Lower bounds from spin-reflection positivity for a C₁₂H₁₀ hydrocarbon with two squares in the Pariser–Parr–Pople model

The molecule is C₁₂H₁₀, with the SMILES C=CC1=C(C=C)C(C2=CC=C2)=C1. Its 12 carbons, numbered in that order, have one π orbital each, and the 13 bonds are 1–2–3–4–5–6, 7–8–9–10–11, 3–12, 4–7, 7–12 and 8–11. The Hamiltonian is H = −Σ tᵢⱼhᵢⱼ + U Σ nᵢ↑nᵢ↓ + Σ Vᵢⱼ(nᵢ − 1)(nⱼ − 1), where hᵢⱼ = Σσ (c†ᵢσ cⱼσ + h.c.) hops along a bond. The hopping tᵢⱼ is 2.6 eV on 1–2 and 5–6, 2.2 eV on 2–3, 4–5 and 7–8, and 2.4 eV on the other bonds, with U = 11.13 eV. The geometry is idealized as flat, with bonds of 1.4 Å, regular rings, radial bonds from the rings and 120° angles in the chains; 1–2–3–4, 7–4–5–6 and 4–7–8–11 are trans. The last sum has each pair of atoms once. At r Å apart, Vᵢⱼ is the Mataga–Nishimoto form U/(1 + Ur/14.4) rounded to 0.01 eV, which at the shortest distances gives 5.35 eV at 1.40 Å, 4.40 eV at 1.98 Å and 3.87 eV at 2.425 Å.

E(M) is the lowest energy of this finite lattice model with 12 π electrons and Sᶻ = M, that is, with total spin at least M. We certify these energies and the spin gap.

Bounds are rounded outwards (lower ones down, upper ones up), unless marked ≈. Differences and percentages come from the printed numbers, and errors marked < are rounded up.

Atoms 1, 3, 5, 7, 9 and 11 form one sublattice, against six in the other, and we start from half the difference, M = 0. Exchange particles and holes for the down spins, with a sign on one sublattice. A state becomes a 924×924 matrix W, indexed by the occupations a of six up electrons and b of six down holes. H acts as L(W) = TW + WT + D∘W, where T is the spinless hopping, ∘ multiplies entries, and D(a, b) = ½Σᵢⱼ Vᵢⱼ(aᵢ − bᵢ)(aⱼ − bⱼ) with Vᵢᵢ = 11.13 eV. Moving one electron from atom 1 to 2 costs D = 11.13 − 5.35 = 5.78 eV. The matrix V has no eigenvalue below 4.45 eV, so the cross term −a·Vb is minus a Gram matrix.

Replacing a Hermitian W by |W| can't raise that term and changes no other, so some lowest state has W₀ ⪰ 0 (Lieb). If W ≻ 0 and L(W) ⪰ eW, then E(0) tr(W₀W) = tr(W₀L(W)) ≥ e tr(W₀W). This matrix form of Barta's bound needs only 924×924 factorizations for 853,776 amplitudes. The Hückel levels are ±5.810, ±4.751, ±3.187, ±2.623, ±0.865 and 0 (twice) eV. W = 1 has L(W) = 2T, so the lowest six give e ≈ 2×(−17.236) = −34.472 eV. The best determinant found gives −19.23302 eV and a converged Lanczos vector −21.22247 eV. Errors below are measured from the latter, as shares of the correlation energy between the two, 1.98945 eV.

The matrix exp(−βT) is a projected spin-density-wave state, and multiplying its entries by exp(−gD), a Jastrow factor, keeps it positive (β and g are in 1/eV). With tr W² = 1 and δ = 10⁻⁷ added to the diagonal, the largest e and the Rayleigh quotient bracket E(0) (a dash is below −100):

β | g = 0 | g = 0.02 | g = 0.05 | g = 0.07 | g = 0.1
0.15 | [−25.1, −16.3] | [−25.7, −15.3] | [−26.7, −13.8] | [−27.3, −12.8] | [−28.2, −11.2]
0.3 | [−82, −19.6] | [−32, −19.7] | [−23.3, −19.1] | [−23.9, −18.5] | [−25.0, −17.1]
0.4 | [–, −19.5] | [−65, −20.1] | [−23.1, −20.28] | [−22.8, −19.9] | [−23.9, −18.9]
0.7 | [–, −18.4] | [–, −19.6] | [−42, −20.67] | [−27.4, −20.90] | [−24.1, −20.60]
1.5 | [–, −17.3] | [–, −18.7] | [−66, −20.1] | [−48, −20.62] | [−38, −20.70]
3 | [–, −17.0] | [–, −18.4] | [−96, −19.8] | [−82, −20.36] | [−70, −20.52]

The best lower bound here, at β = 0.4 and g = 0.07, errs by 79%, and the best upper bound, at β = 0.7 and g = 0.07, by 16%. Lanczos vectors grown from W = 1 needn't be positive, so δ is tuned for their lower bounds.

steps | least eigenvalue of W | δ | E(0) ≥ | error | E(0) ≤ | error
4 | −0.02 | 0.03 | −25.68 | 224% | −17.860 | 169%
8 | −0.009 | 0.03 | −24.17 | 148% | −20.796 | 21%
12 | −0.008 | 0.1 | −27.58 | 320% | −21.152 | 3.5%
16 | −0.001 | 0.01 | −25.95 | 238% | −21.206 | 0.83%
24 | −10⁻⁴ | 0.001 | −22.96 | 87% | −21.22231 | 0.0080%
32 | −10⁻⁵ | 10⁻⁴ | −21.45 | 11% | −21.22247 | <0.0006%

After 114 Lanczos steps, W's eigenvalues begin 0.559, 0.557, 0.236, 0.236 and 0.173. With δ = 10⁻⁹ it proves −21.22249 ≤ E(0) ≤ −21.22247 eV, in 16 s. Other sectors go the same way.

M | size of W | free electrons | E(M) ≥ | E(M) ≤ | E(M) − E(M − 1)
0 | 924 | −34.472 | −21.2225 | −21.2224 | –
1 | 792 | −34.472 | −21.0539 | −21.0538 | [0.1685, 0.1687]
2 | 495 | −32.742 | −19.8849 | −19.8848 | [1.1689, 1.1691]
3 | 220 | −27.496 | −16.5805 | −16.5804 | [3.3043, 3.3045]
4 | 66 | −21.122 | −12.8954 | −12.8953 | [3.6850, 3.6852]
5 | 12 | −11.620 | −6.9635 | −6.9634 | [5.9318, 5.9320]
6 | 1 | 0.000 | 0.0000 | 0.0000 | [6.9634, 6.9635]

So the ground state is a singlet, and the lowest state of higher spin is 0.1685 to 0.1687 eV above it, against 0.000 eV for free electrons.